Temple's inequality by Wick ordering in two dimensions

(a) A particle in two dimensions has H = −∇² + V with V = x²y²/4 + y⁴/5 + x² (ħ²/2m = 1). E₀ is its lowest energy. Enclose E₀ from the mean and variance of H in a Gaussian.
(b) As in (a), with V = x²y²/4 + y⁴/2 + x².
(c) As in (a), with V = x²y²/4 + y⁴ + x².

Bounds are rounded outwards (lower ones down, upper ones up), and energy variances are rounded up. Gaps and percentages come from the rounded numbers as printed.

(a) The ground state is unchanged by every reversal of coordinates that keeps V; let E₁ be the next such level. With V₀ = x² + y²,
  V − V₀ = (1/5)(y² − 5/2)² + x²y²/4 − 5/4
V₀'s first such excited state is the one that grows as x² times its Gaussian, at 1 + 1 + 2 + 2 = 6, so E₁ ≥ 6 − 5/4 = 19/4 = ρ. If E₁ ≥ ρ, then (H − E₀)(H − ρ) ≥ 0, so a state of mean energy η < ρ and variance σ² gives Temple's bounds η − σ²/(ρ − η) ≤ E₀ ≤ η.

If a Gaussian φ² gives x the variance α, the Wick powers :x²: = x² − α, :x³: = x³ − 3αx and :x⁴: = x⁴ − 6αx² + 3α² are orthogonal, with ⟨(:xⁿ:)²⟩ = n!αⁿ. Mixed powers are their products. In them, the constant term of Hφ/φ is η and the rest gives σ².

Take φ = e^(−x²/2 − y²/2), with variances (1/2, 1/2). Then
  Hφ/φ = x²y²/4 + y⁴/5 − y² + 2
    = (1/4):x²y²: + (1/5):y⁴: + (1/8):x²: − (11/40):y²: + 137/80
  σ² = (1/4)²(1/4) + (1/5)²(3/2) + (1/8)²(1/2) + (11/40)²(1/2) ≤ 0.122
with 49% of that from :y⁴:. So η = 137/80 and E₀ ≥ 137/80 − 0.122/(19/4 − 137/80) > 1.672.

So 1.672 ≤ E₀ ≤ 1.713, a gap of 2.4% of the zero-point energy. Numerically (uncertified) E₀ ≈ 1.6907. On the same scale the lower bound misses it by 1.1%, and the upper by 1.3%.

(b) With V₀ = x² + y²,
  V − V₀ = (1/2)(y² − 1)² + x²y²/4 − 1/2
V₀'s first such excited state is the one that grows as x² times its Gaussian, at 1 + 1 + 2 + 2 = 6, so E₁ ≥ 6 − 1/2 = 11/2 = ρ.

Take φ = e^(−x²/2 − y²/2), with variances (1/2, 1/2). Then
  Hφ/φ = x²y²/4 + y⁴/2 − y² + 2
    = (1/4):x²y²: + (1/2):y⁴: + (1/8):x²: + (5/8):y²: + 31/16
  σ² = (1/4)²(1/4) + (1/2)²(3/2) + (1/8)²(1/2) + (5/8)²(1/2) ≤ 0.594
with 63% of that from :y⁴:. So η = 31/16 and E₀ ≥ 31/16 − 0.594/(11/2 − 31/16) = 67289/38000 > 1.770.

Take φ = e^(−x²/2 − 2y²/3), with variances (1/2, 3/8). Then
  Hφ/φ = x²y²/4 + y⁴/2 − 16y²/9 + 7/3
    = (1/4):x²y²: + (1/2):y⁴: + (3/32):x²: − (19/36):y²: + 739/384
  σ² = (1/4)²(9/64) + (1/2)²(243/512) + (3/32)²(1/2) + (19/36)²(9/32) ≤ 0.211
with 56% of that from :y⁴:. So η = 739/384 and E₀ ≥ 739/384 − 0.211/(11/2 − 739/384) > 1.865.

So 1.865 ≤ E₀ ≤ 1.925, a gap of 3.2% of the zero-point energy. Numerically (uncertified) E₀ ≈ 1.8952. On the same scale the lower bounds 1.770 and 1.865 miss it by 6.6% and 1.6%, and the upper bounds 1.938 and 1.925 by 2.3% and 1.6%.

(c) With V₀ = x² + y²,
  V − V₀ = (y² − 1/2)² + x²y²/4 − 1/4
V₀'s first such excited state is the one that grows as x² times its Gaussian, at 1 + 1 + 2 + 2 = 6, so E₁ ≥ 6 − 1/4 = 23/4 = ρ.

Take φ = e^(−x²/2 − y²), with variances (1/2, 1/4). Then
  Hφ/φ = x²y²/4 + y⁴ − 4y² + 3
    = (1/4):x²y²: + :y⁴: + (1/16):x²: − (19/8):y²: + 71/32
  σ² = (1/4)²(1/16) + (3/32) + (1/16)²(1/2) + (19/8)²(1/8) ≤ 0.805
with 88% of that from :y²:. So η = 71/32 and E₀ ≥ 71/32 − 0.805/(23/4 − 71/32) > 1.990.

Take φ = e^(−x²/2 − 3y²/4), with variances (1/2, 1/3). Then
  Hφ/φ = x²y²/4 + y⁴ − 9y²/4 + 5/2
    = (1/4):x²y²: + :y⁴: + (1/12):x²: − (1/8):y²: + 17/8
  σ² = (1/4)²(1/9) + (8/27) + (1/12)²(1/2) + (1/8)²(2/9) ≤ 0.311
with 95% of that from :y⁴:. So η = 17/8 and E₀ ≥ 17/8 − 0.311/(23/4 − 17/8) = 59137/29000 > 2.039.

So 2.039 ≤ E₀ ≤ 2.125, a gap of 4.1% of the zero-point energy. Numerically (uncertified) E₀ ≈ 2.1036. On the same scale the lower bounds 1.990 and 2.039 miss it by 5.4% and 3.1%, and the upper bounds 2.219 and 2.125 by 5.5% and 1.0%.